A sum of squares for spinless fermions on a tree of seven sites

The c are fermion operators, and n = c†c. There are N particles. Enclose the lowest eigenvalue E₀ of
  H = n₁n₂ + n₂n₃ + n₃n₄ + n₃n₅ + n₃n₆ + n₆n₇ − (2c†₁c₂ + c†₂c₃ + c†₃c₄ + c†₃c₅ + c†₃c₆ + 2c†₆c₇ + h.c.); N = 3

The aim is to write the energy as a constant plus squares A†A, whose means cannot be negative. H is unchanged by complex conjugation and the site permutations (4 5) and (1 7)(2 6). Average the ground state over the group that these generate, and write ≃ between operators that then have equal means. Then H ≃ −8c†₁c₂ − 4c†₂c₃ − 4c†₃c₄ + 2n₁n₂ + 2n₂n₃ + 2n₃n₄. Take
  A₁ = 4c₁ − 4c₂ + c₃ + 4n₁c₂ − n₃c₂
    A₁†A₁ = 16n₁ + 16n₂ + n₃ − 16n₁n₂ + 9n₂n₃ − 8n₁n₂n₃ − (16c†₁c₂ − 4c†₁c₃ + 4c†₂c₃ − 4n₁c†₂c₃ + 4n₃c†₁c₂ + h.c.) ≃ 16n₁ + 16n₂ + n₃ − 32c†₁c₂ + 8c†₁c₃ − 8c†₂c₃ − 16n₁n₂ + 9n₂n₃ + 8n₁c†₂c₃ − 8n₃c†₁c₂ − 8n₁n₂n₃
  A₂ = 2c₂ − 7c₃ + 4c₄ + 3c₅ + 2c₆
    A₂†A₂ = 4n₂ + 49n₃ + 16n₄ + 9n₅ + 4n₆ − (14c†₂c₃ − 8c†₂c₄ − 6c†₂c₅ − 4c†₂c₆ + 28c†₃c₄ + 21c†₃c₅ + 14c†₃c₆ − 12c†₄c₅ − 8c†₄c₆ − 6c†₅c₆ + h.c.) ≃ 8n₂ + 49n₃ + 25n₄ − 56c†₂c₃ + 56c†₂c₄ + 8c†₂c₆ − 98c†₃c₄ + 24c†₄c₅
  A₃ = c†₃ + 4c†₆ + 4c†₇ − n₃c†₆
    A₃†A₃ = 33 − 8n₃ − 16n₆ − 16n₇ + 7n₃n₆ − (3c†₃c₆ + 4c†₃c₇ + 16c†₆c₇ − 4n₃c†₆c₇ + h.c.) ≃ 33 − 16n₁ − 16n₂ − 8n₃ − 32c†₁c₂ − 8c†₁c₃ − 6c†₂c₃ + 7n₂n₃ + 8n₃c†₁c₂
  A₄ = 2c†₂ + 4c†₃ + 3c†₄ + 4c†₅ + 2c†₆
    A₄†A₄ = 49 − 4n₂ − 16n₃ − 9n₄ − 16n₅ − 4n₆ − (8c†₂c₃ + 6c†₂c₄ + 8c†₂c₅ + 4c†₂c₆ + 12c†₃c₄ + 16c†₃c₅ + 8c†₃c₆ + 12c†₄c₅ + 6c†₄c₆ + 8c†₅c₆ + h.c.) ≃ 49 − 8n₂ − 16n₃ − 25n₄ − 32c†₂c₃ − 56c†₂c₄ − 8c†₂c₆ − 56c†₃c₄ − 24c†₄c₅
  A₅ = c†₆c₃ − 8n₆n₇
    A₅†A₅ = n₃ − n₃n₆ + 64n₆n₇ − (8n₇c†₃c₆ + h.c.) ≃ n₃ + 64n₁n₂ − n₂n₃ − 16n₁c†₂c₃
Let W = 10A₁†A₁ + 2A₂†A₂ + 10A₃†A₃ + 2A₄†A₄ + 5A₅†A₅, and compare it with the energy term by term:
operator | coefficient in W | in 80H
c†₁c₂ | 10·(−32) + 10·(−32) = −640 | −640
c†₂c₃ | 10·(−8) + 2·(−56) + 10·(−6) + 2·(−32) = −316 | −320
c†₃c₄ | 2·(−98) + 2·(−56) = −308 | −320
n₁n₂ | 10·(−16) + 5·64 = 160 | 160
n₂n₃ | 10·9 + 10·7 + 5·(−1) = 155 | 160
n₃n₄ | 0 | 160
n₁ | 10·16 + 10·(−16) = 0 | 0
c†₁c₃ | 10·8 + 10·(−8) = 0 | 0
n₃c†₁c₂ | 10·(−8) + 10·8 = 0 | 0
n₃ | 10 + 2·49 + 10·(−8) + 2·(−16) + 5 = 1 | 0
n₁c†₂c₃ | 10·8 + 5·(−16) = 0 | 0
n₂ | 10·16 + 2·8 + 10·(−16) + 2·(−8) = 0 | 0
n₁n₂n₃ | 10·(−8) = −80 | 0
c†₂c₄ | 2·56 + 2·(−56) = 0 | 0
c†₂c₆ | 2·8 + 2·(−8) = 0 | 0
n₄ | 2·25 + 2·(−25) = 0 | 0
c†₄c₅ | 2·24 + 2·(−24) = 0 | 0
1 | 10·33 + 2·49 = 428 | 0
So 80H ≃ W − 428 − n₃ − 4c†₂c₃ − 12c†₃c₄ + 5n₂n₃ + 160n₃n₄ + 80n₁n₂n₃. As ⟨W⟩ ≥ 0 and products of n's have means in [0, 1] and the other terms in [−½, ½], E₀ ≥ (−428 − 1 − 2 − 6)/80 = −5.4625.

For an upper bound, take the product (unnormalized; a ket lists its sites' occupations, and its own creation operators stand in the order of those sites):
  |10⟩ + |01⟩ on sites 1 and 2, with ⟨c†₁c₂⟩ = ⟨n₂⟩ = 1/2, ⟨n₁n₂⟩ = 0
  |11000⟩ + |10100⟩ − 4|10010⟩ − 5|10001⟩ − 4|01010⟩ − 4|01001⟩ − 4|00110⟩ − 4|00101⟩ − |00011⟩ on sites 3, 4, 5, 6 and 7, with ⟨c†₃c₄⟩ = ⟨c†₃c₅⟩ = 1/3, ⟨c†₃c₆⟩ = 13/108, ⟨c†₆c₇⟩ = 13/27, ⟨n₃⟩ = 43/108, ⟨n₃n₄⟩ = ⟨n₃n₅⟩ = ⟨n₆n₇⟩ = 1/108, ⟨n₃n₆⟩ = 4/27
The blocks are created one after another. Between two of them, hopping has mean 0, and densities are independent. This gives −4·(1/2) − 4·(1/3) − 2·(13/108) − 4·(13/27) = −11/2 from the hopping and (1/2)·(43/108) + 3·(1/108) + 4/27 = 3/8 from the interaction. So ⟨H⟩ = −41/8 = −5.125.

Hence −5.4625 ≤ E₀ ≤ −5.125, a gap of 6.1% of the energy that the trial state gains by hopping (5.5). Numerically (uncertified) E₀ ≈ −5.2661, so the lower bound has 58% of the slack. Of the unrounded lower bound's slack in the ground state, in shares rounded to add up, the squares in turn hold 15%, 5%, 7%, 21%, 6%, and the leftover terms 46%.